Barta's bound for the XXZ model on a cube

For 8 spins 1/2, H = Σ (SᵢˣSⱼˣ + SᵢʸSⱼʸ + 2 SᵢᶻSⱼᶻ) over 12 bonds: 1–2, 1–4, 1–6, 2–3, 2–7, 3–4, 3–8, 4–5, 5–6, 5–8, 6–7, 7–8. Bound the lowest energy E with total Sᶻ = 0, and the step from E to the lowest energy with Sᶻ = 1.

Bounds are rounded outwards (lower ones down, upper ones up) unless marked “about”, and the stars' minima are rounded down. Errors and the step's range come from the printed bounds.

Rotating the sublattice {1,3,5,7} by π about z (Marshall) makes every exchange element −1/2, so E ≥ min Hψ/ψ for any ψ > 0 on the 70 configurations with 4 spins down. If a counts antiparallel bonds, ψ = 1 has Hψ/ψ = 6 − 1.5a. As a is at most 12 and averages 12×2×4×4/(8×7) = 48/7, −12 ≤ E ≤ −4.285.

Take ψ = tᵃ with t = 1.47. Exchanging an antiparallel bond's spins adds −½t^(the change in a) to the diagonal energy. The worst configuration at each a:
a | configurations | down spins of the worst | Hψ/ψ
12 | 2 | {1,3,5,7} | −6 − ½(12t⁻⁴) ≥ −7.285
8 | 30 | {1,2,3,5} | −2 − ½(t⁴ + 2 + 4t⁻² + t⁻⁴) ≥ −6.368
6 | 32 | {1,2,4,5} | −½(4t² + 2) ≥ −5.322
4 | 6 | {1,2,3,4} | 2 − ½(4t⁴) ≥ −7.339
So E ≥ −7.339. Raising t worsens the row a = 4, and lowering it a = 12. Numerically, those values of a hold 0.25% and 74% of the true state's weight.

For comparison, a star of d bonds with Sᶻ = m has its lowest level at −Δ/4 − ½√((d+1)²/4 + (Δ² − 1)m²) if |m| ≤ (d − 1)/2, where Δ = 2 is the zz coupling. Its polarized states, at Δd/4, lie higher. H is the sum of the stars of 3 bonds around {1,3,5,7}, with the minima −0.5 − ½√(2² + 3×1²), so E ≥ −4×1.823 = −7.292.

The eigenvector certifies −6.89615 ≤ E ≤ −6.89614. Barta's and Rayleigh's bounds, each optimized, with parameters counted after symmetry and errors relative to that upper end:
  tᵃ (1 parameter): −7.292 (5.7%) and −6.860 (0.52%)
  + pairs at distance 2 (2 parameters): −6.957 (0.88%) and −6.860 (0.52%)
  + all pairs (2 parameters): −6.957 (0.88%) and −6.860 (0.52%)
Rayleigh's best t is about 1.636, and at its unrounded value Barta's bound is about −12.3.

With 3 spins down, such functions give [−4.85386, −4.85385]. So by them alone the step lies between −4.85386 + 6.86 = 2.00614 and −4.85385 + 6.957 = 2.10315. That sector's eigenvector certifies [−4.85386, −4.85385], and the two eigenvectors narrow the difference to [2.04228, 2.0423].